Ground state of 26 particles with the inverse-cube repulsion 1/r³ in an annulus

26 identical classical particles are confined to the flat annulus 0.5 ≤ ρ ≤ 1. Each of the 325 pairs adds v = 1/r³, with r the straight-line distance. Enclose the lowest energy E₀ over all configurations.

Bounds, including the cost of any other n, are rounded outwards (lower ones down, upper ones up). Gaps come from the printed bounds, and shares of the gap are rounded so that they add up.

The tangent in r² at r = 1.44 gives v ≥ 0.83724 − 0.24226r² (rounded outwards). All points lie in a ball of squared radius 1, so Σ_pairs r² ≤ 676, and E₀ ≥ 108. A regular 26-gon at ρ = 1 has the distances 0.241, 0.479, 0.709, 0.929, 1.136, 1.326, 1.497, 1.646, 1.771, 1.87, 1.942, 1.985, 2. Unrounded, they give v = 71.38, 9.120, 2.803, 1.245, 0.6819, 0.4287, 0.2981, 0.2243, 0.1801, 0.1529, 0.1366, 0.1278, 0.1250, so E₀ ≤ 2258.

The best of 600 numerical descents (one mirror line), with its particles grouped by ρ, and with distances and energies from the unrounded positions:
particles | ρ | azimuths φ (°) | nearest r | Σv within
9 | 0.5 to 0.6 | 40 79 119 159 198 238 278 319 359 | 0.38 | 205.84
17 | 1 | 0 21 42 63 85 106 127 148 170 191 212 233 254 275 296 317 339 | 0.36 to 0.37 | 420.99
Pairs between rows add 341.82. The total, verified and rounded up, gives E₀ ≤ 968.7.

Let K(x, x′) = Σ_m K_m(ρ, ρ′) cos m(φ − φ′). If each K_m is a positive semidefinite form in a few functions of ρ, then Σ_ij K, with i = j included, is a sum of squares. Subtracting it and sharing the one-body terms among the pairs gives E₀ ≥ 325 min [v − 2K(x, x′) + W(x) + W(x′)] with W = −K(x, x)/25. With functions adapted to the trial configuration above, a semidefinite program picks K at sampled positions, and the minimum is then bounded rigorously on small cells that cover all positions. Its dual, the relaxed optimum, is a pair distribution that no configuration need have. The table gives its (uncertified) particle count and mean ρ in zones cut midway between the rows above. Gaps are relative to 26a|v′(a)| = 1578, with a = 0.367 the median nearest distance.
functions for m = 0, 1, … | relaxed optimum | lower bound | gap | seconds
3 2 2 1 1 | 1.85 at 0.52, 24.15 at 1 | 452 | 33% | 6.1
4 2 2 2 2 2 1 1 1 | 6.99 at 0.51, 19.01 at 1 | 782 | 12% | 6.6
5 4 3 3 3 3 3 2 2 1 1 1 1 | 8.45 at 0.54, 17.55 at 1 | 931.8 | 2.3% | 7.0
6 5 5 5 5 4 4 4 4 3 3 3 2 2 2 1 1 1 1 1 | 8.92 at 0.55, 17.08 at 1 | 965.9 | 0.18% | 13
8 7 7 7 6 6 6 6 6 5 5 5 5 4 4 4 3 3 3 2 2 2 1 1 1 1 1 | 8.93 at 0.55, 17.07 at 1 | 966.5 | 0.14% | 23

A harmonic costs nothing on a thin ring where its own sum vanishes. On the trial's largest row, the unrounded angles give Σ_ij cos m(φ − φ′) = 8×10⁻⁵, 3×10⁻⁶, 0.0003, 0.01, 0.005, 9×10⁻⁵, 2×10⁻⁵, 0.004, 0.005, 2×10⁻⁵, 0.0002, 0.03, 0.09, 0.01 for m = 1 to 14. Of the best kernel's gap of 2.2 (with shares from unrounded values), 27% is the trial's Σ_ij K, led by m = 0 (3%). Passing from sampled positions to whole cells loses 52%, and the rest is pairs above the minimum.

The number n of particles with ρ < 0.796875 is 9 in the trial and 8.93 in the best kernel's relaxed optimum. Once n is fixed, pairs with two, one or no particles there can have separate minima. For n = 9 a new kernel gives 36 × 3.0488 + 153 × 3.0755 + 136 × 2.8439 ≥ 967.0. One more kernel is made for n = 0 to 8 together and one for n = 10 to 26 together (74 s in all), and each n takes the best bound from any kernel, the earlier ones included:
n | E, at least
0 to 6 | 1017.2
7 | 996.7
8 | 974.6
9 | 967.0
10 | 979.9
11 | 999.4
12 to 26 | 1018.4
Every ground state thus has n = 9, and any other n costs at least 5.9 more. In all, 967.0 ≤ E₀ ≤ 968.7, a gap of 0.11% against the tangent's 55%.